Young-diagram inequalities for an SU(3) strip with four sites, one triangle, one square and one pendant site per cell

For each n ∈ ℤ, the sites aₙ, bₙ, cₙ and dₙ have three states (colours), P swaps two sites, and

H = Σₙ [P(aₙ, bₙ) + P(aₙ, dₙ) + P(dₙ, aₙ₊₁) + P(aₙ, aₙ₊₁) + P(bₙ, cₙ) + P(bₙ, bₙ₊₁)].

Bound the ground-state energy per cell, e, in exact rationals.

Bounds and percentage ranges are rounded outwards (lower ends down, upper ends up), but values after ≈ are rounded to the nearest. The gap and percentages come from the printed bounds.

Averaged over n, let x = ⟨P(aₙ, bₙ)⟩, y = ⟨P(aₙ, dₙ) + P(dₙ, aₙ₊₁)⟩/2, z = ⟨P(aₙ, aₙ₊₁)⟩, u = ⟨P(bₙ, cₙ)⟩ and v = ⟨P(bₙ, bₙ₊₁)⟩, so that e = x + 2y + z + u + v. A block here is two groups of sites, with one coupling inside each and one between them. The sum P(A) of all swaps in a group equals Σ(column − row) over the boxes of its Young diagram, which has at most three rows and is written by row lengths. The swaps across are P(A; B) = P(A ∪ B) − P(A) − P(B), and α⊗β → γ gives the diagrams of A, B and A ∪ B. A block's lowest level, averaged over its images under the lattice's symmetries, is a linear inequality on the means, and a linear program combines these.

Single bonds give x ≥ −1, y ≥ −1, z ≥ −1, u ≥ −1 and v ≥ −1, so e ≥ −1 − 2 − 1 − 1 − 1 = −6. Such blocks of three gain nothing in x, y, z, u and v alone.

Blocks of four sites:
- P(d₁, b₂, d₂; a₂) is least for [21]⊗[1] → [211], at −2 − 0 = −2, so x + 2y ≥ −2 (the last optimum had −3).
- P(a₁, b₂; b₁, a₂) is least for [11]⊗[2] → [211], at −2 + 1 − 1 = −2, tied with [2]⊗[11] → [211] and [2]⊗[2] → [22], so 2x + z + v ≥ −2 (was −4).
- P(d₁, d₂, a₃; a₂) is least for [21]⊗[1] → [211], at −2 − 0 = −2, so 2y + z ≥ −2 (was −3).
- P(b₁, c₂, b₃; b₂) is least for [21]⊗[1] → [211], at −2 − 0 = −2, so u + 2v ≥ −2 (was −3).
Then e = (1/3)(x + 2y) + (1/3)(2x + z + v) + (2/3)(2y + z) + (2/3)u + (1/3)(u + 2v) ≥ −2/3 − 2/3 − 4/3 − 2/3 − 2/3 = −4. An optimal point is x = −1/2, y = −3/4, z = −1/2, u = −1, v = −1/2.

Blocks of up to five sites:
- P(d₁, b₂, d₂, a₃; a₂) is least for [22]⊗[1] → [221], at −2 − 0 = −2, tied with [31]⊗[1] → [311], so x + 2y + z ≥ −2 (was −5/2).
- P(b₁, a₂, c₂, b₃; b₂) is least for [22]⊗[1] → [221], at −2 − 0 = −2, tied with [31]⊗[1] → [311], so x + u + 2v ≥ −2 (was −5/2).
- P(a₁, d₁, d₂, a₃; a₂) is least for [22]⊗[1] → [221], at −2 − 0 = −2, tied with [31]⊗[1] → [311], so y + z ≥ −1 (was −5/4).
- 2P(a₁, a₂; d₁) − P(a₁, a₂) is least for [11]⊗[1] → [111], at 2(−3 + 1) − (−1) = −3, tied with [2]⊗[1] → [21], so 4y − z ≥ −3.
Then e = (1/2)(x + 2y + z) + (1/2)(x + u + 2v) + (3/5)(y + z) + (1/10)(4y − z) + (1/2)u ≥ −1 − 1 − 3/5 − 3/10 − 1/2 = −17/5 = −3.4. An optimal point is x = −1/5, y = −4/5, z = −1/5, u = −1, v = −2/5.

Blocks of six sites:
- P(a₁, d₁, b₂, d₂, a₃; a₂) is least for [32]⊗[1] → [321], at 0 − 2 = −2, tied with [41]⊗[1] → [411], so x + 2y + 2z ≥ −2 (was −11/5).
Then e = (1/2)(x + 2y + 2z) + (1/2)(x + u + 2v) + (1/5)(y + z) + (1/5)(4y − z) + (1/2)u ≥ −1 − 1 − 1/5 − 3/5 − 1/2 = −33/10 = −3.3. An optimal point is x = 0, y = −4/5, z = −1/5, u = −1, v = −1/2.

Bring in the uncoupled p = ⟨P(bₙ, cₙ₊₁) + P(cₙ, bₙ₊₁)⟩/2 and q = ⟨P(bₙ, bₙ₊₂)⟩, which must cancel in the end:
- 3P(b₁, c₂, b₃; b₂) − P(b₁, c₂, b₃) is least for [21]⊗[1] → [211], at 3(−2 − 0) − 0 = −6, tied with [3]⊗[1] → [31], so 3u + 6v − 2p − q ≥ −6.
- 2P(c₁, c₂, b₃; b₁, b₂) + P(b₁, b₂) is least for [21]⊗[2] → [221], at 2(−2 − 0 − 1) + 1 = −5, tied with [3]⊗[11] → [311], so 4u + 3v + 4p + 2q ≥ −5.
Then e = (3/5)(x + 2y + 2z) + (2/5)(x + u + 2v) + (1/5)(4y − z) + (7/15)u + (2/75)(3u + 6v − 2p − q) + (1/75)(4u + 3v + 4p + 2q) ≥ −6/5 − 4/5 − 3/5 − 7/15 − 4/25 − 1/15 = −247/75 ≈ −3.2933. An optimal point is x = −1/15, y = −119/150, z = −13/75, u = −1, v = −7/15, p = 0, q = 1/5.

Bring in the uncoupled r = ⟨P(cₙ, cₙ₊₁)⟩ and t = ⟨P(bₙ, cₙ₊₂) + P(cₙ, bₙ₊₂)⟩/2, which must cancel in the end:
- 2P(c₁, b₂; b₁) − P(c₁, b₂) is least for [11]⊗[1] → [111], at 2(−3 + 1) − (−1) = −3, tied with [2]⊗[1] → [21], so 2u + 2v − p ≥ −3.
- 3P(c₁, c₂, b₃; b₁, b₂) + P(c₁, c₂, b₃) + 3P(b₁, b₂) is least for [21]⊗[11] → [221], at 3(−2 − 0 + 1) + 0 + 3×(−1) = −6, tied with [21]⊗[2] → [221] and [3]⊗[11] → [311], so 6u + 6v + 7p + 3q + r + t ≥ −6.
- −3P(b₂, c₂, b₃; c₁) + P(b₂, c₂, b₃) is least for [111]⊗[1] → [211], at −3(−2 + 3) + (−3) = −6, tied with [21]⊗[1] → [31] and [3]⊗[1] → [4], so u + v − 2p − 3r − 3t ≥ −6.
Then e = (3/5)(x + 2y + 2z) + (2/5)(x + u + 2v) + (1/5)(4y − z) + (59/125)u + (1/375)(2u + 2v − p) + (3/125)(3u + 6v − 2p − q) + (1/125)(6u + 6v + 7p + 3q + r + t) + (1/375)(u + v − 2p − 3r − 3t) ≥ −6/5 − 4/5 − 3/5 − 59/125 − 1/125 − 18/125 − 6/125 − 2/125 = −411/125 = −3.288. An optimal point is x = −3/25, y = −197/250, z = −19/125, u = −1, v = −11/25, p = 3/25, q = 3/25, r = 22/25, t = 14/25.

All two-group blocks of up to six among nine consecutive sites (ordered a₁, b₁, c₁, d₁, a₂, …), with 23 unknowns, stay at −411/125. The uncoupled p, q, r and t were picked with hindsight, by trying subsets of the means in this program's certificate.

From above, take products of antisymmetrized blocks. A swap is −1 inside one, and between blocks its mean is the chance of equal colours. Periods of 1, 2 and 3 cells were searched.
- Single sites, repeated every two cells: give colour 1 to a₁, c₁, b₂, colour 2 to b₁, d₁, c₂, d₂ and colour 3 to a₂. Then x = 0, y = 0, z = 0, u = 0 and v = 0, so e ≤ 0.
- Pairs, repeated every three cells: antisymmetrize b₁c₁ in colours {1, 2}, d₁a₂ in colours {1, 2}, b₂c₂ in colours {1, 3}, a₃d₃ in colours {1, 2} and b₃c₃ in colours {2, 3}; give colour 3 to a₁, d₂. Then x = (0 + 2×1/4)/3 = 1/6, y = (−2×1 + 4×0)/6 = −1/3, z = (2×0 + 1/2)/3 = 1/6, u = −1 and v = 1/4, so e ≤ −13/12 ≈ −1.0833.
- Up to three sites, repeated every three cells: antisymmetrize a₁d₁a₂ in a singlet, b₁c₁ in colours {1, 2}, b₂c₂ in colours {1, 3}, d₂a₃d₃ in a singlet and b₃c₃ in colours {2, 3}. Then x = 1/3, y = (−4×1 + 2×1/3)/6 = −5/9, z = (−1 + 2×1/3)/3 = −1/9, u = −1 and v = 1/4, so e ≤ −59/36 ≈ −1.6389.

Numerically, weighted clusters of 9 sites certify e ≥ −3.121 (0.5 s for the best cluster tried), and a matrix-product state of bond dimension 32 certifies e ≤ −2.501 (5 s). The gap between the rational bounds −411/125 and −59/36 is 1.65, about 37% of the best upper bound's depth below the infinite-temperature energy of 2. By the numerical bounds, the rational lower bound's own error is 10 to 48% of that gap.

The matrix-product state has x = −0.144, y = −0.582, z = −0.167, u = −0.837, v = −0.188, p = 0.191, q = 0.414, r = 0.373 and t = 0.297 (uncertified).

With coupling J on the v bonds, e = x + 2y + z + u + Jv. Leaving out the uncoupled pairs, the inequalities above give:

J | optimal x, y, z, u, v | e ≥
0 to 4/5 | −1/2, −3/4, 0, −1, −1/4 | −3 − (1/4)J
4/5 to 2 | 0, −4/5, −1/5, −1, −1/2 | −14/5 − (1/2)J
2 to 4 | 0, −4/5, −1/5, 0, −1 | −9/5 − J